13 strictly correlated electrons in a dome-shaped cloud

In continuous three-dimensional space, 13 electrons have a density ρ ∝ (1 − r²/4)² for r < 2. Pairs at distance d repel with w = 1/d. V is the least mean repulsion of any plan, a joint distribution of the 13 positions with density ρ.

Bounds on V are rounded outwards (lower ones down, upper ones up), and percentages come from the printed numbers unless stated otherwise.

A first bound uses only ∫r²ρ = 13·(4/3) = 52/3. As Σ_{i<j} d² = 13Σ|r_i|² − |Σr_i|², the mean d² of the 78 pairs is at most (1/6)·(52/3) ≈ 2.89, and since w is falling and convex in d², V is at least 78 times w at that d²: V ≥ 45.8.

Upper bounds. The mean number N(r) within r is 1, 2, … at r = 0.535, 0.688, 0.802, 0.899, 0.986, 1.07, 1.15, 1.23, 1.31, 1.40, 1.49, 1.62. Cut ρ into 2600 thin shells of equal weight, deal them into 200 equally likely configurations, optimize each one's angles and rotate it at random. Placing electrons at N(r) = t, 1 + t, 2 + t, … for 0 < t < 1 gives V ≤ 53.060, the zigzag t, 2 − t, 2 + t, 4 − t, 4 + t, … gives 52.996, and annealing the deal gives 52.977 (12 s).

Lower bounds. Suppose w ≥ g = u(r) + u(r′) + Σ_{l≤L} K_l(r, r′) P_l(cos θ) at all radii and mutual angles θ, where each kernel K_l is positive semidefinite. Summed over all pairs and self-pairs, its term is a sum of squared multipole moments, which average at least those of ρ (zero for l > 0). So V ≥ 12∫ρu + ½∬ρρK₀ − ½Σ∫ρK_l(r, r). A semidefinite program finds g in 20 radial splines, and interval arithmetic checks it everywhere, lowering it slightly where needed. Gaps to the best plan are relative to its repulsion:
L | unknowns | V ≥ | gap | time | g at r = r′ = 1.1
0 | 210 | 37.891 | 28% | 6 s | 0.455
1 | 420 | 49.603 | 6.4% | 8 s | 0.641 + 0.281 cos θ
2 | 630 | 51.949 | 1.9% | 7 s | 0.700 + 0.371 cos θ + 0.125 P₂
3 | 840 | 52.818 | 0.30% | 9 s | 0.739 + 0.444 cos θ + 0.211 P₂ + 0.073 P₃
4 | 1050 | 52.914 | 0.12% | 10 s | 0.754 + 0.472 cos θ + 0.250 P₂ + 0.103 P₃ + 0.025 P₄
6 | 1470 | 52.915 | 0.12% | 20 s | 0.754 + 0.472 cos θ + 0.250 P₂ + 0.103 P₃ + 0.025 P₄
Terms of g under 0.0005 in size are left out.

So 52.915 ≤ V ≤ 52.977. What follows is uncertified. In the best plan, multipole fluctuations account for 6% of the unrounded gap (l = 1), 9% (l = 2), 4% (l = 3) and 10% (l = 4). The rest is any other l, w − g on the plan's pairs, and discretization.

The bound's derivative approximates the Kantorovich potential v = δV/δρ; a trap −v would balance the repulsion. The last three columns are averages over the best plan, for an electron at r and for the count within r:
r | N(r) | ρ | v − v(1.8) | r² × outward force | distance to nearest neighbour | count's variance
0.31 | 0.21 | 1.6 | 5.26 | 0.18 | 0.96 | 0.2
0.45 | 0.61 | 1.5 | 4.94 | 0.54 | 0.94 | 0.2
0.68 | 1.94 | 1.3 | 4.21 | 1.69 | 0.94 | 0.7
0.82 | 3.18 | 1.2 | 3.66 | 2.71 | 0.97 | 0.5
0.95 | 4.58 | 1.0 | 3.13 | 3.74 | 1.0 | 1.0
1.1 | 6.40 | 0.83 | 2.50 | 5.04 | 1.0 | 0.2
1.2 | 7.66 | 0.70 | 2.09 | 5.86 | 1.1 | 1.1
1.3 | 8.90 | 0.57 | 1.69 | 6.58 | 1.1 | 1.5
1.4 | 10.04 | 0.44 | 1.31 | 7.29 | 1.1 | 0.4
1.5 | 11.05 | 0.32 | 0.950 | 7.90 | 1.2 | 1.1
1.7 | 12.46 | 0.13 | 0.295 | 8.85 | 1.3 | 0.4
1.8 | 12.82 | 0.061 | 0 | 9.24 | 1.4 | 0.3

How closely the rounded series for g follow w at r = r′ = 1.1:
θ | w | L = 1 | L = 2 | L = 4 | L = 6
15° | 3.482 | 0.912 | 1.171 | 1.535 | 1.535
30° | 1.756 | 0.884 | 1.099 | 1.353 | 1.353
45° | 1.188 | 0.840 | 0.994 | 1.122 | 1.122
60° | 0.909 | 0.782 | 0.870 | 0.906 | 0.906
75° | 0.747 | 0.714 | 0.746 | 0.744 | 0.744
90° | 0.643 | 0.641 | 0.638 | 0.638 | 0.638
105° | 0.573 | 0.568 | 0.554 | 0.571 | 0.571
120° | 0.525 | 0.501 | 0.499 | 0.525 | 0.525
150° | 0.471 | 0.398 | 0.457 | 0.469 | 0.469
180° | 0.455 | 0.360 | 0.454 | 0.454 | 0.454

Each program's dual is a relaxed pair distribution. In any plan 13 + 2⟨Σ_{i<j} P_l(cos θ)⟩ is a mean square, but these distributions need to keep it nonnegative only for l ≤ L:
l | L = 1 | L = 2 | L = 4 | L = 6 | plan
1 | 0.2 | 0.1 | 0.02 | 0.02 | 0.02
2 | −61 | 1.2 | 1.3 | 1.3 | 1.2
3 | 31 | −51 | 1.4 | 1.4 | 1.8
4 | 63 | 71 | 0.9 | 0.8 | 0.8
5 | −8 | 3 | 15 | 15 | 19
6 | −22 | 43 | 42 | 42 | 30